Barta's bound for the XXZ model on a triangulated polyhedron with 16 vertices

For 16 spins 1/2, H = Σ (−SᵢˣSⱼˣ − SᵢʸSⱼʸ + 0.5 SᵢᶻSⱼᶻ) over 42 bonds: the path 1–2–…–16, 1–4, 1–7, 2–4, 2–5, 2–6, 2–7, 3–5, 4–7, 4–8, 5–8, 5–15, 6–9, 6–10, 6–15, 7–9, 8–15, 8–16, 9–12, 9–16, 10–12, 10–14, 10–15, 11–14, 12–14, 12–16, 13–16, 14–16. Bound the lowest energy E with total Sᶻ = 0, and the step from E to the lowest energy with Sᶻ = 1.

Bounds are rounded outwards (lower ones down, upper ones up) unless marked “about”, and the stars' minima are rounded down. Errors and the step's range come from the printed bounds.

Every exchange element is −1/2, though the graph has odd loops, so E ≥ min Hψ/ψ for any ψ > 0 on the 12,870 configurations with 8 spins down. If a counts antiparallel bonds, ψ = 1 has Hψ/ψ = 5.25 − 0.75a. As a is at most 28 and averages 42×2×8×8/(16×15) = 112/5, −15.75 ≤ E ≤ −11.550.

Take ψ = tᵃ with t = 1.13. Exchanging an antiparallel bond's spins adds −½t^(the change in a) to the diagonal energy. The worst configuration at each a:
a | configurations | down spins of the worst | Hψ/ψ
28 | 94 | {1,3,6,8,9,11,13,15} | −1.75 − ½(4 + 8t⁻¹ + 12t⁻² + 4t⁻³) ≥ −13.375
27 | 424 | {1,2,5,8,9,10,11,13} | −1.5 − ½(t + 6 + 7t⁻¹ + 12t⁻² + t⁻³) ≥ −13.208
26 | 948 | {2,4,5,8,9,10,11,13} | −1.25 − ½(3t² + 2t + 6 + 6t⁻¹ + 7t⁻² + 2t⁻³) ≥ −13.385
25 | 1440 | {1,4,5,8,9,10,11,13} | −1 − ½(3t² + 3t + 10 + 5t⁻¹ + 3t⁻² + t⁻³) ≥ −13.344
24 | 1868 | {1,4,5,6,9,10,12,13} | −0.75 − ½(7t² + 4t + 6 + 4t⁻¹ + 3t⁻²) ≥ −13.424
23 | 1936 | {3,4,7…11,13} | −0.5 − ½(t⁴ + 9t² + 5t + 3 + 3t⁻¹ + t⁻² + t⁻³) ≥ −13.452
22 | 1836 | {3,4,6,7,9,10,12,13} | −0.25 − ½(4t⁴ + 5t² + 6t + 4 + 2t⁻¹ + t⁻²) ≥ −13.370
21 | 1496 | {2,3,6,7,9,10,11,13} | −½(t⁶ + 5t⁴ + 4t² + 6t + 2 + 2t⁻¹ + t⁻³) ≥ −13.293
20 | 1122 | {2,3,6,7,9,10,12,13} | 0.25 − ½(2t⁶ + 4t⁴ + 6t² + 8t) ≥ −13.444
19 | 608 | {1,3,6,7,9,10,11,12} | 0.5 − ½(3t⁶ + 5t⁴ + 2t³ + 2t² + 2t + 2 + 2t⁻¹ + t⁻³) ≥ −12.781
18 | 444 | {2,3,6,7,9,10,11,12} | 0.75 − ½(4t⁶ + 4t⁴ + 2t³ + 4t² + 4t) ≥ −12.932
17 | 312 | {1,2,3,4,10,11,12,14} | 1 − ½(t⁶ + 8t⁴ + 2t³ + 4t² + 2t) ≥ −11.690
16 | 160 | {1,2,6,7,9,10,11,12} | 1.25 − ½(6t⁶ + 4t⁴ + 4t³ + 2t²) ≥ −12.420
15 | 104 | {1,2,4,6…10} | 1.5 − ½(2t⁶ + 3t⁴ + 2t³ + 5t² + t + 2) ≥ −9.228
14 | 44 | {1,2,3,4,6,7,9,10} | 1.75 − ½(3t⁶ + 4t⁴ + 5t² + 2t) ≥ −8.957
12 | 8 | {1,2,3,4,6,7,8,9} | 2.25 − ½(t⁶ + 6t⁴ + 2t² + t⁻¹ + 2t⁻²) ≥ −6.185
11 | 16 | {2…9} | 2.5 − ½(4t⁶ + 4t⁴ + 3t³) ≥ −7.090
10 | 8 | {1…7,9} | 2.75 − ½(3t⁶ + 4t⁴ + 2t² + t⁻²) ≥ −5.303
8 | 2 | {1…8} | 3.25 − ½(4t⁶ + 4t²) ≥ −3.468
So E ≥ −13.452. Raising t worsens the row a = 23, and lowering it a = 26. Numerically, those values of a hold 13% and 17% of the true state's weight.

For comparison, a star of d bonds with Sᶻ = m has its lowest level at −Δ/4 − ½√((d+1)²/4 + (Δ² − 1)m²) if |m| ≤ (d − 1)/2, where Δ = 0.5 is the zz coupling. Its polarized states, at Δd/4, lie higher. H is half the sum of the stars of 3 and 6 bonds around every site, with the minima −0.125 − 4/4 and −0.125 − ½√(3.5² − 0.75×0.5²), so E ≥ ½(−4×1.125 − 12×1.862) = −13.422.

The eigenvector certifies −12.44864 ≤ E ≤ −12.44863. Barta's and Rayleigh's bounds, each optimized, with parameters counted after symmetry and errors relative to that upper end:
  tᵃ (1 parameter): −13.417 (7.8%) and −12.334 (0.92%)
  a factor per bond (8 parameters, 0.1 s): −13.068 (5.0%) and −12.388 (0.49%)
  + pairs at distance 2 (19 parameters, 0.4 s): −12.709 (2.1%) and −12.4469 (0.014%)
  + all pairs (22 parameters, 0.2 s): −12.685 (1.9%) and −12.4471 (0.012%)
Rayleigh's best t is about 1.173, and at its unrounded value Barta's bound is about −15.0.

With 7 spins down, such functions give [−12.446, −12.2056]. So by them alone the step lies between −12.446 + 12.4471 = 0.0011 and −12.2056 + 12.685 = 0.4794. That sector's eigenvector certifies [−12.20765, −12.20764], and the two eigenvectors narrow the difference to [0.24098, 0.241].